A particle in an undecomino

· A B C ·
D E F G H
· I J K ·

A to K are unit squares. Bound the lowest eigenvalue λ of the continuum −∇² in the lettered region, with ψ = 0 on its walls. Then bound the probabilities of some well-occupied squares.

Bounds, including those on probabilities, are rounded outwards (lower ones down, upper ones up). Gaps and the probabilities' ranges come from the printed bounds.

Enlarging the region lowers λ, so the enclosing 5×3 box gives λ ≥ π²(1/25 + 1/9) ≥ 1.491. Rounding it into a disc of the same area 11 also lowers it (Faber–Krahn), so λ ≥ 2.4048²π/11 ≥ 1.651. Along a wall-to-wall chord of length ℓ, the kinetic energy is at least π²/ℓ² per unit probability. Summed over the axis-parallel chords through a point, 1/ℓ² is 1/25 + 1/9 = 34/225 in E, F and G; 1/9 + 1/9 = 2/9 in A, B, C, I, J and K; 1/25 + 1 = 26/25 in D and H. So λ ≥ 34π²/225 ≥ 1.491.

The inscribed 3×3 rectangle ABCEFGIJK gives λ ≤ 2π²/9 ≤ 2.194. A better trial state mixes the normalized ground states of two rectangles, each extended by zero: u₁ on ABCEFGIJK (3×3, level 2.194) and u₂ on DEFGH (5×1, level 10.27). Where they overlap, (∫uᵢuⱼ, ∫∇uᵢ·∇uⱼ) is (0.648, 0.968) for u₁u₂. These are rounded to the safe side, and ψ = 50u₁ + 3u₂ has ∫ψ² ≥ 2703.4 and ∫|∇ψ|² ≤ 5867.83, so λ ≤ 2.171.

Hersch's method gives each shared edge its own number p, and adds p∫ψ² over that edge to the energy on one side and −p∫ψ² on the other, which changes nothing in total. Each square then separates into intervals with these Robin coefficients at their ends (∞ at walls), and λ is at least the lowest square's level. The table gives each interval's two coefficients and its ground state, with rounded constants and coordinates measured within the square, and adds up the exact levels, each rounded down.

square | x ends: ground state | y ends: ground state | level ≥
A | (∞, −0.45): sin(1.22x) | (−0.83, ∞): sin(0.702(1−y)) | 1.479 + 0.492 = 1.971
B | (0.45, 0.45): cos(0.915x − 0.46) | (−0.59, ∞): sin(1.06(1−y)) | 0.836 + 1.133 = 1.969
C | (−0.45, ∞): sin(1.22(1−x)) | (−0.83, ∞): sin(0.702(1−y)) | 1.479 + 0.492 = 1.971
D | (∞, −2.83): sinh(2.81x) | (∞, ∞): sin(πy) | −7.894 + 9.869 = 1.975
E | (2.83, −0.49): sin(0.726x + 0.25) | (0.83, 0.83): cos(1.21y − 0.60) | 0.527 + 1.453 = 1.980
F | (0.49, 0.49): cos(0.951x − 0.48) | (0.59, 0.59): cos(1.04y − 0.52) | 0.904 + 1.072 = 1.976
G | (−0.49, 2.83): sin(0.726(1−x) + 0.25) | (0.83, 0.83): cos(1.21y − 0.60) | 0.527 + 1.453 = 1.980
H | (−2.83, ∞): sinh(2.81(1−x)) | (∞, ∞): sin(πy) | −7.894 + 9.869 = 1.975
I | (∞, −0.45): sin(1.22x) | (∞, −0.83): sin(0.702y) | 1.479 + 0.492 = 1.971
J | (0.45, 0.45): cos(0.915x − 0.46) | (∞, −0.59): sin(1.06y) | 0.836 + 1.133 = 1.969
K | (−0.45, ∞): sin(1.22(1−x)) | (∞, −0.83): sin(0.702y) | 1.479 + 0.492 = 1.971

Hence λ ≥ 1.969, set by B and J. Subdividing tightens this. Each row below uses the optimal p on its grid for the lower bound, and Rayleigh–Ritz with piecewise biquadratic functions for the upper one. Graded parts grow as 1:3:5:… from both ends.

parts per side | numbers p | functions | lower | upper | gap/upper | time
1 | 14 | 29 | 1.976 | 2.057 | 3.9% | 8 ms
2 equal | 72 | 145 | 1.991 | 2.046 | 2.7% | 20 ms
4 equal | 320 | 641 | 2.013 | 2.041 | 1.4% | 30 ms
8 equal | 1344 | 2689 | 2.026 | 2.039 | 0.64% | 0.1 s
8 graded | 1344 | 2689 | 2.0316 | 2.0372 | 0.27% | 0.1 s
16 graded | 5504 | 11009 | 2.0353 | 2.0370 | 0.083% | 0.5 s

The certificate's 1.969 closes 82% of the gap between Faber–Krahn's 1.651 and the upper bound 2.0370.

Add a potential ±v where the ground state has probability P. As a trial state it gives λ(±v) ≤ λ ± vP, so with λ ≤ 2.0370, Hersch's lower bounds on λ(+v) and λ(−v) confine P.

place | v | λ(+v) ≥ | λ(−v) ≥ | proved range of P | best trial state
F | 0.5 | 2.2032 | 1.8562 | 33.2% to 36.2% | 34.7%
E | 0.5 | 2.0980 | 1.9610 | 12.2% to 15.2% | 13.6%
B | 0.5 | 2.0863 | 1.9761 | 9.8% to 12.2% | 11.0%
A | 1 | 2.0694 | 1.9911 | 3.2% to 4.6% | 3.9%